Relaxation rate of a facilitated spin chain with additive rates

In equilibrium the sites of an infinite chain independently hold 0 or 1, with probabilities 1/2 and 1/2. Site i is redrawn at a rate equal to the number of the sets {i − 1}, {i + 1} and {i − 2, i + 2} that hold only 1's. Bound the generator's gap Δ.

All bounds are rounded outwards (lower ones down, upper ones up). The percentage width comes from the printed bounds.

Minus the generator is H = Σhᵢ, where hᵢ = g(1 − average over site i), and the rate g depends on the context, which is written with a dot for that site. A site with 11 on its right is always mobile, so that string can spread to free any site, and only constants are invariant.

On 2 free sites (in parentheses) between fixed ones, the nonzero blocks of H are
00(00,01,10,11)10 (and 3 more with this spectrum): [[1,−1,0,0], [−1,2,0,−1], [0,0,2,−2], [0,−1,−2,3]]/2, characteristic polynomial x(4x³ − 16x² + 17x − 4), eigenvalues 0, 0.329, 1.26, 2.41
00(01,10,11)00 (and 3 more with this spectrum): [[1,0,−1], [0,1,−1], [−1,−1,2]]/2, eigenvalues 0, 1/2, 3/2
01(00,01,10,11)01 (and 4 more with this spectrum): [[2,−1,−1,0], [−1,3,0,−2], [−1,0,3,−2], [0,−2,−2,4]]/2, characteristic polynomial x(2x − 3)(2x² − 9x + 8), eigenvalues 0, (9 − √17)/4, 3/2, (9 + √17)/4
01(00,01,10,11)11 (and 1 more with this spectrum): [[3,−2,−1,0], [−2,4,0,−2], [−1,0,4,−3], [0,−2,−3,5]]/2, characteristic polynomial x(4x³ − 32x² + 77x − 56), eigenvalues 0, 1.39, 2.37, 4.24
11(00,01,10,11)11: [[4,−2,−2,0], [−2,5,0,−3], [−2,0,5,−3], [0,−3,−3,6]]/2, characteristic polynomial x(2x − 5)(2x² − 15x + 24), eigenvalues 0, (15 − √33)/4, 5/2, (15 + √33)/4

On 3 free sites, the slowest blocks of H are
00(000,001,010,011,100,101,110,111)10 (and 1 more with this spectrum): [[1,−1,0,0,0,0,0,0], [−1,2,0,−1,0,0,0,0], [0,0,3,−2,0,0,−1,0], [0,−1,−2,4,0,0,0,−1], [0,0,0,0,2,−1,−1,0], [0,0,0,0,−1,3,0,−2], [0,0,−1,0,−1,0,4,−2], [0,0,0,−1,0,−2,−2,5]]/2, characteristic polynomial x(2x² − 8x + 7)(4x⁵ − 32x⁴ + 86x³ − 96x² + 42x − 5), eigenvalues 0, 0.186, 0.671, (4 − √2)/2, 1.35, …
00(000,001,010,011,100,101,110,111)11 (and 1 more with this spectrum): [[1,−1,0,0,0,0,0,0], [−1,2,0,−1,0,0,0,0], [0,0,3,−2,0,0,−1,0], [0,−1,−2,4,0,0,0,−1], [0,0,0,0,3,−2,−1,0], [0,0,0,0,−2,4,0,−2], [0,0,−1,0,−1,0,5,−3], [0,0,0,−1,0,−2,−3,6]]/2, characteristic polynomial x(64x⁷ − 896x⁶ + 4928x⁵ − 13712x⁴ + 20520x³ − 16032x² + 5711x − 624), eigenvalues 0, 0.186, 0.677, 1.30, 1.83, …

Upper bounds. A test function Σₓe^(ikx)uₓ gives Δ ≤ f/S, its Dirichlet form over its variance, per site. Below, [w] is 1 where the string w occurs and 0 elsewhere. For u = [000000] at k = 0, f sums probability × rate × |change|² over one direction of each move that contributes: 00000(1→0)1 1/128 × 1/2 × 1; 1(1→0)00000 1/128 × 1/2 × 1. S is the Fourier sum of the covariances at all distances. The best few distinct bounds from each length of string, with k the best multiple of π/2 or π/3 for each u:
u | mean | covariance at distance 0, 1, … | k | S | f | Δ ≤
[0] | 1/2 | 1/4 | 0 | 1/4 | 5/16 | 5/4
[00] | 1/4 | 3/16, 1/16 | 0 | 5/16 | 7/32 | 7/10
[01] | 1/4 | 3/16, −1/16 | π | 5/16 | 15/32 | 3/2
[000] | 1/8 | 7/64, 3/64, 1/64 | 0 | 15/64 | 5/64 | 1/3
[001] | 1/8 | 7/64, −1/64, −1/64 | π/2 | 9/64 | 11/64 | 11/9
[0000] | 1/16 | 15/256, 7/256, 3/256, 1/256 | 0 | 37/256 | 1/32 | 8/37
[00000] | 1/32 | 31/1024, 15/1024, 7/1024, 3/1024, … | 0 | 83/1024 | 1/64 | 16/83
[000000] | 1/64 | 63/4096, 31/4096, 15/4096, 7/4096, … | 0 | 177/4096 | 1/128 | 32/177
Optimizing u on 2, 3, 7, 9 sites (2, 4, 64, 256 parameters, 0.5 s) gives Δ ≤ 0.696, 0.321, 0.125, 0.110 at k = 0.

Lower bounds. Let εₘ be the least nonzero level of m consecutive terms with the worst fixed boundary. Terms more than 2 apart commute, so their products are ≥ 0, and ‖h‖ ≤ 3. Squaring the block and adding its translates, as Knabe did, then gives Δ ≥ (mεₘ − 2² × 3)/(m − 2), which no length below makes positive. More flexibly, a semidefinite program makes Σᵢⱼhᵢhⱼ/(m − |i − j|) − γΣhᵢ/m + Y⊗1 − 1⊗Y ≥ 0 on the block, where Y acts on the excited states of m − 1 terms, within each class of strings that they connect. Over all translates Y cancels and only distant products are missing, so H² ≥ γH and Δ ≥ γ.
m | largest matrix | εₘ ≥ | that boundary | unknowns in Y | γ | seconds
3 | 8 | 0.1855 | 00…10 | 84 | fails (≈ −0.024) | 0.05
4 | 16 | 0.1298 | 00…10 | 420 | 0.0353 | 0.2
5 | 32 | 0.1014 | 00…10 | 1860 | 0.0368 | 2
6 | 64 | 0.0849 | 00…10 | 7812 | 0.0372 | 67
7 | 128 | 0.0742 | 00…10 | – | not run | 0.1
8 | 256 | 0.0669 | 00…10 | – | not run | 0.7

What mattered at m = 5. Each version of that inequality is limited by a worst block state (uncertified), whose products at distance 0, 1, … add up to about the best γ, in units of its energy. With Y = 0 it has 10, 20, 40, 20, 10% of its energy on successive terms (averaged over degenerate states), whereas Y forces equal shares.
version | % of its energy in the leading contexts | products by distance | γ
Y = 0 | 00·11: 29, 11·00: 29, 00·10: 13, 01·00: 13, the rest: 16 | 1.067, −1.001, −0.245, 0.036, 0.002 | none
no products beyond distance 2 | 00·11: 30, 11·00: 30, 00·10: 16, 01·00: 16, the rest: 8 | 1.0570, −1.0896, 0.0655 | 0.0328
full | 00·11: 30, 11·00: 30, 00·10: 17, 01·00: 17, the rest: 6 | 1.0451, −1.0740, 0.0641, 0.0016, 0.0001 | 0.0368

So 0.0372 ≤ Δ ≤ 0.110, a width of 66% of the upper bound.